Casimir bounds for Cr₁₀ as a 10-site fragment of the face-centred cubic lattice

All 10 sites are Cr³⁺ (s = 3/2). H = Σ J Sᵢ·Sⱼ over 13 bonds (model values, cm⁻¹):
J = 6 on 1–3, 2–4, 2–6, 3–4, 3–7, 3–8, 4–8, 5–7, 6–9, 7–9, 7–10, 8–10, 9–10
Bound E₀, the lowest of its 1,048,576 energies, by splitting H into solvable pieces.

Bounds are rounded outwards (lower ones down, upper ones up). Gaps, the slack and its shares come from the printed numbers.

If H is a sum of pieces, E₀ is at least the sum of their lowest eigenvalues. S(A) sums the spins on the sites A, so S(A)² = Σ s(s+1) + 2Σ Sᵢ·Sⱼ. Two such spins of sizes a and b, coupled to c (written a ⊗ b → c), have S(A)·S(B) = [c(c+1) − a(a+1) − b(b+1)]/2. Images are under (1 5)(2 6)(3 7)(4 9)(8 10).

Minimizing each bond, E₀ ≥ −13×6×(3/2)×(3/2 + 1) = −292.5. That would need S₃·S(1,4,7,8) = −4×3.75 = −15, below its minimum −10.5.

A star is a site with some of its neighbours. A linear program shares the couplings among stars:
  3 S₃·S(1,4,7,8) ≥ −3×(3/2)×(6 + 1) = −31.5; likewise S₇·S(3,5,9,10)
  3 S₄·S(2,3,8) ≥ −3×(3/2)×(9/2 + 1) = −24.75; likewise S₉·S(6,7,10)
  3 S₂·S(4,6) ≥ −3×(3/2)×(3 + 1) = −18; likewise S₆·S(2,9)
  3 S₃·S(1,8) ≥ −3×(3/2)×(3 + 1) = −18; likewise S₇·S(5,10)
  3 S₈·S(4,10) ≥ −3×(3/2)×(3 + 1) = −18; likewise S₁₀·S(8,9)
Pairs in several pieces get their full J: 2×3 = 6 on 1–3, 2–4, 2–6, 3–4, 3–7, 3–8, 4–8, 8–10 (and pairs equivalent by symmetry). So E₀ ≥ −2×31.5 − 2×24.75 − 2×18 − 2×18 − 2×18 = −220.5. No weights do better: ⟨Sᵢ·Sⱼ⟩ = −3.75 on 1–3, 2–6, 4–8, 5–7, 9–10; −2.25 on 2–4, 3–4, 3–7, 3–8, 6–9, 7–9, 7–10, 8–10 obeys all such inequalities at this energy. But it makes S(3,4,8)² = 11.25 + 2×(−2×2.25 − 3.75) = −5.25, below its minimum 0.75.

Adding triangles:
  3 S₂·S(4,6) ≥ −3×(3/2)×(3 + 1) = −18; likewise S₆·S(2,9)
  3 S₃·S(1,7) ≥ −3×(3/2)×(3 + 1) = −18; likewise S₇·S(3,5)
  3 S(3,4,8)² ≥ 3×(1/2)×(3/2) = 2.25; likewise S(7,9,10)²
  3 S₁·S₃ ≥ −3×(3/2)×(3/2 + 1) = −11.25; likewise S₅·S₇
  3 S₂·S₄ ≥ −3×(3/2)×(3/2 + 1) = −11.25; likewise S₆·S₉
  6 S₈·S₁₀ ≥ −6×(3/2)×(3/2 + 1) = −22.5
Pairs in several pieces get their full J: 2×3 = 6 on 1–3, 2–4, 2–6, 3–7 (and pairs equivalent by symmetry). Subtract the squares' s(s+1) terms, 18×3.75 = 67.5. So E₀ ≥ −2×18 − 2×18 + 2×2.25 − 2×11.25 − 2×11.25 − 22.5 − 67.5 = −202.5. Bicliques such as S(3,10)·S(7,8) gain nothing.

S(A)², S(B)² and S(A)·S(B) commute, so mixed pieces are solvable too, bonded or not:
  3 S₃·S(1,4,8) + 0.7 S(1,4,8)² is least at 3/2 ⊗ 5/2 → 1: 3×(−5.25) + 0.7×8.75 = −9.625 [2 images]
  3 S₈·S(3,4,10) + 0.7 S(3,4,10)² is least at 3/2 ⊗ 5/2 → 1: 3×(−5.25) + 0.7×8.75 = −9.625 [2 images]
  −1.4 S₁·S(4,8) + 0.8 S(4,8)² is least at 3/2 ⊗ 1 → 5/2: −1.4×1.5 + 0.8×2 = −0.5 [2 images]
  3 S₂·S(4,6) ≥ −3×(3/2)×(3 + 1) = −18; likewise S₆·S(2,9)
  3 S₃·S(1,7) ≥ −3×(3/2)×(3 + 1) = −18; likewise S₇·S(3,5)
  −1.4 S₈·S(7,9) + 0.8 S(7,9)² is least at 3/2 ⊗ 1 → 5/2: −1.4×1.5 + 0.8×2 = −0.5 [2 images]
  3 S₂·S₄ ≥ −3×(3/2)×(3/2 + 1) = −11.25; likewise S₆·S₉
Pairs in several pieces get their full J: 2×3 = 6 on 1–3, 2–4, 2–6, 3–7, 3–8, 8–10; 1.4 − 1.4 = 0 on 1–4, 1–8, 3–10, 4–10; 3 + 1.6 + 1.4 = 6 on 3–4, 4–8 (and pairs equivalent by symmetry). Subtract the squares' s(s+1) terms, 14.8×3.75 = 55.5. So E₀ ≥ −2×9.625 − 2×9.625 − 2×0.5 − 2×18 − 2×18 − 2×0.5 − 2×11.25 − 55.5 = −190.5.

Any state's mean energy bounds E₀ from above. A collinear state with 2, 3, 5, 8, 9 down frustrates 3–8, 7–10 and gives −11×13.5 + 2×13.5 = −121.5. In a coupled state Sᵢ acts as gᵢS(A) (projection theorem), with g = 1 at first. Joining A to B adds the energy K times the product S(A)·S(B), where K = Σ J gᵢgⱼ over the bonds between them:
  Align S(1,7) to 3: g = 1/2.
  Align S(3,5) to 3: g = 1/2.
  Align S(4,6) to 3: g = 1/2.
  Align S(8,9) to 3: g = 1/2.
  S₂ with S(4,6), 3/2 ⊗ 3 → 3/2: product (3.75 − 3.75 − 12)/2 = −6, K = 2×6×(1/2) = 6, energy −36; g scales by (3.75 − 6)/3.75 = −3/5 and 8/5.
  S(2,4,6) with S₁₀, 3/2 ⊗ 3/2 → 3: product (12 − 3.75 − 3.75)/2 = 2.25, K = 0, energy 0; g scales by 1/2 and 1/2.
  S(1,7) with S(3,5), 3 ⊗ 3 → 0: product (0 − 12 − 12)/2 = −12, K = 3×6×(1/2)×(1/2) = 4.5, energy −54.
  S(2,4,6,10) with S(8,9), 3 ⊗ 3 → 0: product (0 − 12 − 12)/2 = −12, K = 2×6×(2/5)×(1/2) + 2×6×(1/2)×(1/2) = 5.4, energy −64.8.
So E₀ ≤ −36 − 54 − 64.8 = −154.8, with S = 0.

method | certified E₀ | relative gap to −170.43
13 bonds | ≥ −292.50 | 72%
+ 40 stars | ≥ −220.50 | 29%
+ 2 triangles | ≥ −202.50 | 19%
+ 1 biclique | ≥ −202.50 | 19%
14 pieces as above | ≥ −190.50 | 12%
best mixed pieces found (0.6 s) | ≥ −185.10 | 8.6%
SDP, ⟨O†O⟩ ≥ 0 for O linear in the spins (25 moments, <0.1 s) | ≥ −225.01 | 32%
SDP, O quadratic (560 moments, 0.4 s) | ≥ −173.73 | 1.9%
collinear | ≤ −121.50 | 29%
coupled | ≤ −154.80 | 9.2%
matrix-product state (80 multiplets kept, S = 0, 1 s) | ≤ −170.43 | 0

Uncertified ⟨Sᵢ·Sⱼ⟩, averaged over images, in the matrix-product state (coupled state in brackets): −3.07 (−3.00) on 1–3, −2.95 (−2.70) on 2–4, −2.83 (−3.00) on 2–6, −1.13 (0.00) on 3–4, −2.45 (−3.00) on 3–7, −1.19 (0.00) on 3–8, −1.71 (−2.70) on 4–8, −3.04 (−3.00) on 8–10. The last split's slack, −170.43 + 190.5 = 20.07, divides among its pieces by how far their means in that state (from unrounded correlations) exceed their minima:
piece | mean | minimum | share with images
3 S₂·S₄ | −8.86 | −11.25 | 24%
3 S₃·S(1,4,8) + 0.7 S(1,4,8)² | −7.97 | −9.625 | 16%
−1.4 S₈·S(7,9) + 0.8 S(7,9)² | 1.04 | −0.5 | 15%
3 S₃·S(1,7) | −16.56 | −18 | 14%
3 S₈·S(3,4,10) + 0.7 S(3,4,10)² | −8.35 | −9.625 | 13%
−1.4 S₁·S(4,8) + 0.8 S(4,8)² | 0.6 | −0.5 | 11%
3 S₂·S(4,6) | −17.35 | −18 | 6%
Rounding makes the shares total 99%.